17 strictly correlated electrons in a dome-shaped dot with a dome-shaped core

In the continuous plane, 17 electrons have a density ρ that is the sum of a part ∝ (1 − r²/4) for r < 2, holding 6, and a part ∝ (1 − r²/16) for r < 4, holding 11. Pairs at distance d repel with w = 1/d. V is the least mean repulsion of any plan, a joint distribution of the 17 positions with density ρ.

Bounds on V and on integrals are rounded outwards (lower ones down, upper ones up), and percentages come from the printed numbers unless stated otherwise. The tangent's constant term is rounded down.

For a closed-form bound, project each position stereographically to a unit vector X in three dimensions, with r = 1.4 on the equator. Then 1/d = cc′/|X − X′| for c² = 2.8/(1.96 + r²). By its tangent in |X − X′|² near 1.45², 1/|X − X′| is at least 0.7064 + 0.328 X·X′. The pair sums are squares of Σc and ΣcX less self-terms, and a mean square is at least the squared mean. With ∫ρc ≥ 13.32, ∫ρc² ≤ 11.25 and |∫ρcX| ≥ 0.78, this gives V ≥ ½[0.7064(13.32² − 11.25) + 0.328(0.78² − 11.25)] ≥ 56.9.

Upper bounds. The mean number N(r) within r is 1, 2, … at r = 0.484, 0.692, 0.859, 1.01, 1.14, 1.27, 1.40, 1.54, 1.68, 1.84, 2.05, 2.28, 2.52, 2.76, 3.03, 3.34. Cut ρ into 1700 thin annuli of equal weight, deal them into 100 equally likely configurations, optimize each one's angles and rotate it at random. Placing electrons at N(r) = t, 1 + t, 2 + t, … for 0 < t < 1 gives V ≤ 65.623, the zigzag t, 2 − t, 2 + t, 4 − t, 4 + t, … gives 65.530, and annealing the deal gives 65.478 (7 s).

Lower bounds. Suppose w ≥ g = u(r) + u(r′) + Σ_{l≤L} K_l(r, r′) cos lθ at all radii and mutual angles θ, where each kernel K_l is positive semidefinite. Summed over all pairs and self-pairs, its term is a sum of squared multipole moments, which average at least those of ρ (zero for l > 0). So V ≥ 16∫ρu + ½∬ρρK₀ − ½Σ∫ρK_l(r, r). A semidefinite program finds g in 20 radial splines, and interval arithmetic checks it everywhere, lowering it slightly where needed. Gaps to the best plan are relative to its repulsion:
L | unknowns | V ≥ | gap | time | g at r = r′ = 1.6
0 | 210 | 45.221 | 31% | 4 s | 0.312
1 | 420 | 57.768 | 12% | 6 s | 0.441 + 0.191 cos θ
2 | 630 | 62.387 | 4.7% | 7 s | 0.515 + 0.297 cos θ + 0.095 cos 2θ
3 | 840 | 64.286 | 1.8% | 7 s | 0.564 + 0.369 cos θ + 0.152 cos 2θ + 0.049 cos 3θ
4 | 1050 | 65.043 | 0.66% | 9 s | 0.597 + 0.421 cos θ + 0.192 cos 2θ + 0.082 cos 3θ + 0.026 cos 4θ
6 | 1470 | 65.394 | 0.13% | 14 s | 0.630 + 0.475 cos θ + 0.236 cos 2θ + 0.117 cos 3θ + 0.053 cos 4θ + 0.020 cos 5θ + 0.005 cos 6θ
8 | 1890 | 65.403 | 0.11% | 20 s | 0.633 + 0.479 cos θ + 0.240 cos 2θ + 0.121 cos 3θ + 0.056 cos 4θ + 0.023 cos 5θ + 0.007 cos 6θ + 0.001 cos 7θ
Terms of g under 0.0005 in size are left out.

So 65.403 ≤ V ≤ 65.478. What follows is uncertified. In the best plan, multipole fluctuations account for 6% of the unrounded gap (l = 1), 8% (l = 2), 5% (l = 3), 4% (l = 4), 3% (l = 5), 4% (l = 6) and 3% (l = 7). The rest is any other l, w − g on the plan's pairs, and discretization.

The bound's derivative approximates the Kantorovich potential v = δV/δρ; a trap −v would balance the repulsion. The last three columns are averages over the best plan, for an electron at r and for the count within r:
r | N(r) | ρ | v − v(3.7) | r² × outward force | distance to nearest neighbour | count's variance
0.21 | 0.19 | 1.4 | 7.34 | 0.03 | 0.88 | 0.2
0.37 | 0.59 | 1.4 | 7.20 | 0.15 | 0.86 | 0.2
0.75 | 2.33 | 1.2 | 6.58 | 1.19 | 0.90 | 0.6
1 | 3.96 | 1.1 | 5.99 | 2.64 | 0.89 | 0.5
1.3 | 6.20 | 0.94 | 5.14 | 4.98 | 0.99 | 0.3
1.5 | 7.73 | 0.79 | 4.55 | 6.64 | 1.0 | 0.3
1.7 | 9.15 | 0.62 | 3.96 | 8.26 | 1.1 | 0.8
2.1 | 11.23 | 0.32 | 2.87 | 11.32 | 1.3 | 0.3
2.5 | 12.92 | 0.27 | 1.93 | 13.33 | 1.4 | 0.4
2.9 | 14.52 | 0.21 | 1.16 | 14.66 | 1.6 | 0.4
3.5 | 16.40 | 0.10 | 0.254 | 16.04 | 2.0 | 0.5
3.7 | 16.77 | 0.063 | 0 | 16.25 | 2.1 | 0.2

How closely the rounded series for g follow w at r = r′ = 1.6 (rounded and not yet lowered, they can slightly exceed it):
θ | w | L = 1 | L = 2 | L = 4 | L = 8
15° | 2.394 | 0.625 | 0.884 | 1.241 | 1.423
30° | 1.207 | 0.606 | 0.820 | 1.045 | 1.112
45° | 0.817 | 0.576 | 0.725 | 0.811 | 0.815
60° | 0.625 | 0.537 | 0.616 | 0.617 | 0.623
75° | 0.513 | 0.490 | 0.510 | 0.495 | 0.513
90° | 0.442 | 0.441 | 0.420 | 0.431 | 0.442
105° | 0.394 | 0.392 | 0.356 | 0.393 | 0.393
120° | 0.361 | 0.346 | 0.319 | 0.360 | 0.362
150° | 0.324 | 0.276 | 0.305 | 0.315 | 0.324
180° | 0.312 | 0.250 | 0.313 | 0.312 | 0.312

Each program's dual is a relaxed pair distribution. In any plan 17 + 2⟨Σ_{i<j} cos lθ⟩ is a mean square, but these distributions need to keep it nonnegative only for l ≤ L:
l | L = 1 | L = 2 | L = 4 | L = 8 | plan
1 | 0.1 | 0.2 | 0.1 | 0.1 | 0.1
2 | −246 | 0.3 | 1.1 | 0.8 | 0.2
3 | 63 | −231 | 1.2 | 3 | 5
4 | 262 | 79 | 4 | 1.0 | 0.7
5 | −55 | 36 | −174 | 4 | 4
6 | −201 | 221 | 99 | 18 | 19